Testing the largest local energy for a quadratic-plus-sextic potential on the line

(a) A particle on the line has H = −d²/dx² + V with V = x⁶/2 − 9x² (ħ²/2m = 1). E₀ is its lowest energy. The ground state has no node, so work among even states. By symmetry all formulas are written for x > 0. Let φ > 0 have −φ′/φ = W, where W = 2x³ − 4x. Prove or refute the claim E₀ ≤ sup Hφ/φ.
(b) As in (a), with V = 4x⁶ − 9x² and W = −4x³ − 3x/2.
(c) As in (a), with V = 9x⁶ − 9x² and W = −3x³ − x.

Bounds are rounded outwards (lower ones down, upper ones up). Gaps and percentages come from the rounded numbers as printed.

(a) The local energy is U = Hφ/φ = V + W′ − W². Here
  W′ = 6x² − 4 and W² = 4x⁶ − 16x⁴ + 16x²
  U = −7x⁶/2 + 16x⁴ − 19x² − 4
  −4 − U = 7x⁶/2 − 16x⁴ + 19x² = (7/2)x²(x² − 16/7)² + 5x²/7 ≥ 0
so sup U ≤ −4. As φ = e^(2x² − x⁴/2) decays, its energy is an average of U, and the claim is true.

The other half of Barta's inequality, E₀ ≥ inf U, holds for any other W too, and needs no decay. With W = bx² + ax, U = x⁶/2 − b²x⁴ − 2abx³ − (a² + 9)x² + 2bx + a, and inf U is largest near a = −5.01 and b = 3.44. For W = 17x²/5 − 99x/20,
  W′ = 34x/5 − 99/20 and W² = 289x⁴/25 − 1683x³/50 + 9801x²/400
  U = x⁶/2 − 289x⁴/25 + 1683x³/50 − 13401x²/400 + 34x/5 − 99/20
  U + 47/5 = (x − 4/3)²[(x − 9/5)²(x²/2 + 47x/15 + 23/30) + 1229x/6750 + 153/8000] + 59x²/25920 + 97x/9720 ≥ 0
so E₀ ≥ −47/5 = −9.4.

Upper bound. Take ψ = (1 + 51x²)χ with χ = e^(−3x²/4), so that ψ′/χ = 201x/2 − 153x³/2. Averaging over the normalized χ², ⟨xⁿ⁺²⟩/⟨xⁿ⟩ = (n + 1)/3, so ⟨x²⟩ = 1/3, ⟨x⁴⟩ = 1/3, ⟨x⁶⟩ = 5/9, ⟨x⁸⟩ = 35/27 and ⟨x¹⁰⟩ = 35/9. Then
  norm = ⟨2601x⁴ + 102x² + 1⟩ = 867 + 34 + 1 = 902
  kinetic = ⟨23409x⁶/4 − 30753x⁴/2 + 40401x²/4⟩ = 13005/4 − 10251/2 + 13467/4 = 2985/2
  potential = ⟨2601x¹⁰/2 + 51x⁸ − 46817x⁶/2 − 918x⁴ − 9x²⟩ = 10115/2 + 595/9 − 234085/18 − 306 − 3 = −73711/9
and E₀ ≤ (2985/2 − 73711/9)/902 < −7.42.

So −9.40 ≤ E₀ ≤ −7.42, a gap of 36% of the zero-point energy (5.56). Numerically (uncertified) E₀ ≈ −9.134. On the same scale the lower bound misses it by 4.8%, and the upper bounds −4.00 and −7.42 by 92% and 31%.

(b) Here
  W′ = −12x² − 3/2 and W² = 16x⁶ + 12x⁴ + 9x²/4
  U = −12x⁶ − 12x⁴ − 93x²/4 − 3/2
  −3/2 − U = 12x⁶ + 12x⁴ + 93x²/4 ≥ 0
so sup U ≤ −3/2 = −1.5. That would bound E₀ if φ were a trial state, but it is not normalizable.

With W = kx³ + bx² + ax, U = (4 − k²)x⁶ − 2bkx⁵ − (2ak + b²)x⁴ − 2abx³ + (−a² + 3k − 9)x² + 2bx + a, and inf U is largest near a = −1.26, b = 1.00 and k = 1.77. For W = 7x³/4 + x² − 5x/4,
  W′ = 21x²/4 + 2x − 5/4 and W² = 49x⁶/16 + 7x⁵/2 − 27x⁴/8 − 5x³/2 + 25x²/16
  U = 15x⁶/16 − 7x⁵/2 + 27x⁴/8 + 5x³/2 − 85x²/16 + 2x − 5/4
  U + 21/16 = x(x − 5/6)²[(x − 3/2)²(15x/16 + 7/8) + x/96 + 149/144] + (305/6912)(x − 1)² + 13x/5184 + 127/6912 ≥ 0
so E₀ ≥ −21/16 > −1.32. That exceeds −3/2, so the claim is false.

Upper bound. Take ψ = (1 + 2x²)χ with χ = e^(−3x²/2), so that ψ′/χ = x − 6x³. Averaging over the normalized χ², ⟨xⁿ⁺²⟩/⟨xⁿ⟩ = (n + 1)/6, so ⟨x²⟩ = 1/6, ⟨x⁴⟩ = 1/12, ⟨x⁶⟩ = 5/72, ⟨x⁸⟩ = 35/432 and ⟨x¹⁰⟩ = 35/288. Then
  norm = ⟨4x⁴ + 4x² + 1⟩ = 1/3 + 2/3 + 1 = 2
  kinetic = ⟨36x⁶ − 12x⁴ + x²⟩ = 5/2 − 1 + 1/6 = 5/3
  potential = ⟨16x¹⁰ + 16x⁸ − 32x⁶ − 36x⁴ − 9x²⟩ = 35/18 + 35/27 − 20/9 − 3 − 3/2 = −94/27
and E₀ ≤ (5/3 − 94/27)/2 = −49/54 < −0.90.

So −1.32 ≤ E₀ ≤ −0.90, a gap of 10% of the zero-point energy (4.03). Numerically (uncertified) E₀ ≈ −1.165. On the same scale the lower bound misses it by 3.8%, and the upper by 6.6%.

(c) Here
  W′ = −9x² − 1 and W² = 9x⁶ + 6x⁴ + x²
  U = −6x⁴ − 19x² − 1
  −1 − U = 6x⁴ + 19x² ≥ 0
so sup U ≤ −1. That would bound E₀ if φ were a trial state, but it is not normalizable.

With W = ax³, U = (9 − a²)x⁶ + (3a − 9)x², and inf U is largest near a = 3.00. For W = 3x³,
  W′ = 9x² and W² = 9x⁶
  U = 0
so E₀ ≥ 0. That exceeds −1, so the claim is false.

Upper bound. Take ψ = (1 + 3x²)χ with χ = e^(−9x²/4), so that ψ′/χ = 3x/2 − 27x³/2. Averaging over the normalized χ², ⟨xⁿ⁺²⟩/⟨xⁿ⟩ = (n + 1)/9, so ⟨x²⟩ = 1/9, ⟨x⁴⟩ = 1/27, ⟨x⁶⟩ = 5/243, ⟨x⁸⟩ = 35/2187 and ⟨x¹⁰⟩ = 35/2187. Then
  norm = ⟨9x⁴ + 6x² + 1⟩ = 1/3 + 2/3 + 1 = 2
  kinetic = ⟨729x⁶/4 − 81x⁴/2 + 9x²/4⟩ = 15/4 − 3/2 + 1/4 = 5/2
  potential = ⟨81x¹⁰ + 54x⁸ − 72x⁶ − 54x⁴ − 9x²⟩ = 35/27 + 70/81 − 40/27 − 2 − 1 = −188/81
and E₀ ≤ (5/2 − 188/81)/2 = 29/324 < 0.090.

So 0.000 ≤ E₀ ≤ 0.090, a gap of 2.6% of the zero-point energy (3.46). Numerically (uncertified) E₀ ≈ 0.0000. On the same scale the lower bound misses it by under 0.01%, and the upper by 2.6%.